24 free fermions in a polyomino of 15 squares

· · · · A B
C D E F G H
I J K L M ·
N O · · · ·

A to O are unit squares. Spinless fermions fill the lowest 24 levels λₙ of the continuum −∇² in their union, which has hard walls. Bound each level and the total energy. Which level is sin πx sin πy?

Bounds are rounded outwards (lower ones down, upper ones up). Gaps and percentages come from the printed bounds.

With area 15, the Li–Yau bound on the sum is 2π×24²/15 ≥ 241.2. Cutting the region into rectangles, and freeing each side that isn't entirely wall, lowers every level. A rectangle's levels are π² times the sum of (half-waves/length)² along x and y:

piece | size | hard on | levels/π²
ABGH | 2×2 | right, top | (1/4)² + (1/4)² = 1/8; (1/4)² + (3/4)² = 5/8; (3/4)² + (1/4)² = 5/8; (3/4)² + (3/4)² = 9/8; (1/4)² + (5/4)² = 13/8; (5/4)² + (1/4)² = 13/8; (3/4)² + (5/4)² = 17/8; (5/4)² + (3/4)² = 17/8; too high: (1/4)² + (7/4)² = 25/8
CDIJNO | 2×3 | left, bottom, top | (1/4)² + (1/3)² = 25/144; (1/4)² + (2/3)² = 73/144; (3/4)² + (1/3)² = 97/144; (3/4)² + (2/3)² = 145/144; (1/4)² + 1 = 17/16; (3/4)² + 1 = 25/16; (5/4)² + (1/3)² = 241/144; (1/4)² + (4/3)² = 265/144; (5/4)² + (2/3)² = 289/144; too high: (3/4)² + (4/3)² = 337/144
EFKL | 2×2 | bottom, top | 0 + (1/2)² = 1/4; (1/2)² + (1/2)² = 1/2; 0 + 1 = 1; (1/2)² + 1 = 5/4; 1 + (1/2)² = 5/4; 1 + 1 = 2; too high: 0 + (3/2)² = 9/4
M | 1×1 | right, bottom | (1/2)² + (1/2)² = 1/2; too high: (1/2)² + (3/2)² = 5/2

Hard partitions raise every level:

piece | size | levels/π²
A | 1×1 | 1 + 1 = 2; too high: 1 + 2² = 5
BH | 1×2 | 1 + (1/2)² = 5/4; 1 + 1 = 2; too high: 1 + (3/2)² = 13/4
CDEFGIJKLM | 5×2 | (1/5)² + (1/2)² = 29/100; (2/5)² + (1/2)² = 41/100; (3/5)² + (1/2)² = 61/100; (4/5)² + (1/2)² = 89/100; (1/5)² + 1 = 26/25; (2/5)² + 1 = 29/25; 1 + (1/2)² = 5/4; (3/5)² + 1 = 34/25; (4/5)² + 1 = 41/25; (6/5)² + (1/2)² = 169/100; 1 + 1 = 2; (7/5)² + (1/2)² = 221/100; (1/5)² + (3/2)² = 229/100; (2/5)² + (3/2)² = 241/100; (6/5)² + 1 = 61/25; (3/5)² + (3/2)² = 261/100; (8/5)² + (1/2)² = 281/100; (4/5)² + (3/2)² = 289/100; (7/5)² + 1 = 74/25; too high: 1 + (3/2)² = 13/4
NO | 2×1 | (1/2)² + 1 = 5/4; 1 + 1 = 2; too high: (3/2)² + 1 = 13/4

Crouzeix–Raviart levels μₙ on triangles of diameter at most h give 1/λₙ ≤ 1/μₙ + (0.1893h)² (Liu). This proves λ₂₇ ≥ 28.7, which lets the Lehmann–Goerisch method turn 26 piecewise polynomial Ritz functions into lower bounds. Level by level, there are four lower bounds and two upper ones:

n | ≥ cut | ≥ enclosing 6×4 box | ≥ Liu | ≥ Lehmann | ≤ Ritz | ≤ partitioned
1 | 1.23 | 0.89 | 2.44 | 2.45506 | 2.45507 | 2.87
2 | 1.71 | 1.71 | 3.24 | 3.25688 | 3.25690 | 4.05
3 | 2.46 | 2.74 | 4.40 | 4.41776 | 4.41777 | 6.03
4 | 4.93 | 3.08 | 5.67 | 5.68365 | 5.68366 | 8.79
5 | 4.93 | 3.56 | 6.76 | 6.78781 | 6.78783 | 10.27
6 | 5.00 | 4.93 | 8.36 | 8.40160 | 8.40162 | 11.45
7 | 6.16 | 5.00 | 9.99 | 10.05752 | 10.05754 | 12.34
8 | 6.16 | 5.82 | 10.98 | 11.04939 | 11.04941 | 12.34
9 | 6.64 | 6.64 | 11.20 | 11.27047 | 11.27049 | 12.34
10 | 9.86 | 6.85 | 12.10 | 12.17862 | 12.17864 | 13.43
11 | 9.93 | 7.47 | 12.47 | 12.53636 | 12.53638 | 16.19
12 | 10.48 | 8.01 | 13.65 | 13.72939 | 13.72941 | 16.68
13 | 11.10 | 9.32 | 14.51 | 14.60422 | 14.60423 | 19.74
14 | 12.33 | 9.93 | 16.68 | 16.80740 | 16.80743 | 19.74
15 | 12.33 | 10.14 | 17.16 | 17.27841 | 17.27844 | 19.74
16 | 15.42 | 10.48 | 19.40 | 19.58865 | 19.58870 | 19.74
17 | 16.03 | 10.96 | 19.60 | 19.73920 | 19.73921 | 21.82
18 | 16.03 | 12.33 | 20.45 | 20.68183 | 20.68194 | 22.61
19 | 16.51 | 12.33 | 21.49 | 21.72754 | 21.72766 | 23.79
20 | 18.16 | 12.40 | 22.49 | 22.72106 | 22.72122 | 24.09
21 | 19.73 | 14.05 | 23.05 | 23.30114 | 23.30132 | 25.76
22 | 19.80 | 14.25 | 23.61 | 23.87306 | 23.87326 | 27.74
23 | 20.97 | 15.42 | 24.43 | 24.71070 | 24.71103 | 28.53
24 | 20.97 | 15.69 | 26.21 | 26.49494 | 26.49592 | 29.22

Below, bracketing sums the cut and partitioned columns, and the finer Liu row and the last row sum theirs. The other rows are separate runs. Rows with a polynomial degree use Lehmann–Goerisch and Ritz, on meshes that are plain or graded towards the re-entrant corners. Liu's totals are compared with the last upper bound.

method | size | total ≥ | total ≤ | gap/upper | time
bracketing | 4 and 4 pieces | 268 | 410 | 35% | –
Liu, h = 0.35 | 680 edges | 314.2 | – | 11% | 0.1 s
Liu, h = 0.088 | 11360 edges | 350.3 | – | 0.86% | 1.7 s
degree 2 | 201 functions | no bound, as Ritz value 26 is 29.51 | 366.0 | – | 10 ms
degree 3 | 481 functions | 348.9 | 354.1 | 1.5% | 60 ms
degree 3, graded | 787 functions | 350.7 | 353.8 | 0.88% | 60 ms
degree 5, graded | 3141 functions | 353.3526 | 353.3551 | 0.00071% | 0.2 s

The function sin πx sin πy vanishes on every grid line, so 2π² = 19.739… is an exact level. Only the enclosure of λ₁₇ contains it, so it is that level, and simple. It has 15 nodal domains, where Courant's theorem allows 17.